A three-state model of the dipole moment μ_z of ketene, bounded by hand

Ketene, H₂CCO, is planar (yz), with C–C′–O in that order along the twofold axis z. It has C–H = 1.09 Å, C–C′ = 1.32 Å, C′–O = 1.16 Å and ∠HCC′ = 120°. Take the Coulomb Hamiltonian Ĥ of 8 electrons (14 more are frozen) in 8 orbitals: 1b₂² 1b₁² 2b₂² 2b₁² of Hartree–Fock (RHF) in cc-pVDZ, and the span of their 4 most occupied MP2 natural virtuals. A is the dipole moment μ_z, Σqz over all charges q, about the centre of nuclear charge (in D).

Keep only the RHF determinant Φ and the normalized parts 2b₁² → 3b₁² of ĤΦ and 2b₁ → 3b₁ of AΦ. In that order, rounding defines a finite model. With rows separated by semicolons, the energy above Φ's, in 0.01 Eh, is
H = [0, 12, 0; 12, 81, −6; 0, −6, 49],
and A = −1.599 + 0.1B, with
B = [0, 0, 50; 0, −30, 50; 50, 50, −15].
Enclose ⟨B⟩ in the lowest eigenvector ψ of H, whose eigenvalue is E₀. Bounds are rounded outwards.

The bounds on s² and 2sΔ, and the second proof's energy U, are rounded up before they are used. Widths and the percentage come from the printed numbers.

Without its first row and column, H has Gershgorin discs that start at 81 − 6 = 75 and 49 − 6 = 43. By interlacing, its second eigenvalue is at least β = 43. The discs of B give −115 ≤ B ≤ 85. A trial vector with mean energy U and variance σ² is within an angle of ψ whose sine s obeys s² ≤ σ²/(σ² + (β − U)²). If B has mean b and variance Δ² in it, splitting ψ along and across it gives b − 2sΔ − s²(b + 115) ≤ ⟨B⟩ ≤ b + 2sΔ + s²(85 − b).

Φ itself has U = b = 0, σ² = 12² = 144 and Δ² = 50² = 2500. So s² ≤ 144/(144 + 43²) ≈ 0.0723, 2sΔ ≤ 26.9, and ⟨B⟩ lies in [−36, 34].

First-order perturbation theory gives (1, −12/81, 0/49), and 20 times that rounds to v = (20, −3, 0). Then v·v = 409, Hv = (−36, −3, 18) and Bv = (0, 90, 850), so U = −711/409 ≈ −1.738386, σ² = 1629/409 − U² ≈ 0.96090, b = −270/409 ≈ −0.660 and Δ² = 730600/409 − b² ≈ 1786. So s² ≤ 0.96090/(0.96090 + 44.738²) ≈ 0.000480, 2sΔ ≤ 1.86, and ⟨B⟩ lies in [−2.6, 1.3].

Correcting each entry but the first by its residual over H_ii − U gives (20, −3 + 8.2/82.7, −18/50.7), and 5 times that rounds to v = (100, −15, −2). Then v·v = 10229, Hv = (−180, −3, −8) and Bv = (−100, 350, 4280), so U = −17939/10229 ≈ −1.7537394, σ² = 32473/10229 − U² ≈ 0.099000, b = −23810/10229 ≈ −2.328 and Δ² = 18450900/10229 − b² ≈ 1798. So s² ≤ 0.099000/(0.099000 + 44.754²) ≈ 4.95×10⁻⁵, 2sΔ ≤ 0.597, and ⟨B⟩ lies in [−3.0, −1.7].

Correcting each entry but the first by its residual over H_ii − U gives (100, −15 + 29.3/82.8, −2 + 11.5/50.8), and 5 times that rounds to v = (500, −73, −9). Then v·v = 255410, Hv = (−876, 141, −3) and Bv = (−450, 1740, 21485), so U = −448266/255410 ≈ −1.75508398, σ² = 787266/255410 − U² ≈ 0.0020419, b = −545385/255410 ≈ −2.135 and Δ² = 464835325/255410 − b² ≈ 1815. So s² ≤ 0.0020419/(0.0020419 + 44.755²) ≈ 1.02×10⁻⁶, 2sΔ ≤ 0.0861, and ⟨B⟩ lies in [−2.23, −2.04].

A second proof needs no gap. If H + λB − L is positive, its mean in ψ gives λ⟨B⟩ ≥ L − E₀ ≥ L − U, with U = −1.75508 from the last v. Each L is just under the lowest eigenvalue of H + λB, found numerically, at the best of 12 round λ of each sign. For λ = 0.001 and L = −1.75724 that matrix is [1.75724, 12, 0.05; 12, 82.72724, −5.95; 0.05, −5.95, 50.74224]. Eliminating from the last row up, exactly but shown rounded, leaves [1.757191, 12.005863; 12.005863, 82.029547], and finally 1.757191 − 12.005863²/82.029547 ≈ 1×10⁻⁵. All pivots are positive, so ⟨B⟩ ≥ (−1.75724 + 1.75508)/0.001 = −2.16.

For λ = −0.001 and L = −1.75308 that matrix is [1.75308, 12, −0.05; 12, 82.78308, −6.05; −0.05, −6.05, 50.76808]. Eliminating from the last row up, exactly but shown rounded, leaves [1.753031, 11.994042; 11.994042, 82.062105], and finally 1.753031 − 11.994042²/82.062105 ≈ 4×10⁻⁶. All pivots are positive, so ⟨B⟩ ≤ (−1.75308 + 1.75508)/(−0.001) = −2.

The second proof's interval is 1.2 times narrower than the first proof's best. Together they put ⟨B⟩ in [−2.16, −2.04], and this model's ⟨A⟩ in [−1.815, −1.803] D. Diagonalization (uncertified) gives E₀ = −1.75512, a second eigenvalue of 48.0 against β = 43, and ⟨B⟩ = −2.077, of whose size the width is 5.8%. With all ¹A₁ states of these orbitals, ⟨A⟩ would be −1.40; the bounds cover neither the truncation nor the rounding.